A conformal image of the disc, of degree 7 and with twofold symmetry

The region is the image of |z| < 1 under f = z + z³/4 + z⁵/10 + z⁷/28. Bound the lowest eigenvalue λ of the continuum −∇² with a hard wall.

Bounds are rounded outwards (lower ones down, upper ones up). Gaps and percentages come from the printed bounds.

Here f′ = 1 + 3z²/4 + z⁴/2 + z⁶/4. As (1 − z²)f′ = 1 − z²/4 − z⁴/4 − z⁶/4 − z⁸/4 has a positive real part, f is close-to-convex and so one-to-one (Kaplan). Pulled back to the disc, with z = r exp(iθ), the problem is −∇²ψ = λ|f′|²ψ. The area is π(1 + 3/16 + 1/20 + 1/112) ≤ 1.24643π, so with j = 2.4048255…, Faber–Krahn gives λ ≥ j²/1.24643 ≥ 4.639. The trial state 1 − r² gives λ ≤ 1/(1/6 + 3/320 + 1/840 + 1/8064) ≤ 5.639. The torsion function solves −∇²w₁ = |f′|² term by term:

source | term of w₁ | ∫source×w₁/π
1 | (1 − r²)/4 | 0.139081
9r⁴/16 | (1 − r⁶)/64 | 0.013518
r⁸/4 | (1 − r¹⁰)/400 | 0.002448
r¹²/16 | (1 − r¹⁴)/3136 | 0.000332
3r²/2 × cos 2θ | (r² − r⁴)/8 × cos 2θ | 0.009654
3r⁶/4 × cos 2θ | (r² − r⁸)/80 × cos 2θ | 0.001981
r¹⁰/4 × cos 2θ | (r² − r¹²)/560 × cos 2θ | 0.000359
r⁴ × cos 4θ | (r⁴ − r⁶)/20 × cos 4θ | 0.001001
3r⁸/8 × cos 4θ | (r⁴ − r¹⁰)/224 × cos 4θ | 0.000203
r⁶/2 × cos 6θ | (r⁶ − r⁸)/56 × cos 6θ | 0.000080

The last column adds up to m₁ ≤ 0.16866. The disc with the same torsional rigidity πm₁ has a lower level (Kohler-Jobin), so λ ≥ j²/√(8m₁) ≥ 4.9787. Iterate −∇²wₙ₊₁ = |f′|²wₙ exactly, with mₙ = ∫|f′|²wₙ/π and m₀ = area/π. Then wₙ has the energy m₂ₙ₋₁/m₂ₙ, an upper bound, and the variance m₂ₙ₋₂/m₂ₙ − (m₂ₙ₋₁/m₂ₙ)². From below, Payne–Rayner's (∫ψ)² ≥ (4π/λ)∫ψ² gives λ²ⁿ⁺¹ ≥ 4/m₂ₙ, and Temple can use λ₂ ≥ 9.27, twice Faber–Krahn's bound (Krahn–Szegő).

n | m₂ₙ₋₁ | m₂ₙ | variance | Payne–Rayner | Temple | upper | Temple's gap/upper | time so far
1 | 0.168657 | 0.0303405 | 10.18 | 5.0895 | 2.815 | 5.559 | 49% | 2 ms
2 | 0.00564605 | 0.00105797 | 0.20 | 5.1941 | 5.286 | 5.337 | 0.96% | 10 ms
3 | 0.000198596 | 3.72978×10⁻⁵ | 0.014 | 5.2314 | 5.3210 | 5.32461 | 0.068% | 50 ms

The best mixtures of the first two, three and four iterates put λ in [5.300, 5.328], [5.32306, 5.32349] and [5.323458, 5.323461]. Against the last upper bound, Faber–Krahn is 13% too low, and Kohler-Jobin 6.5%.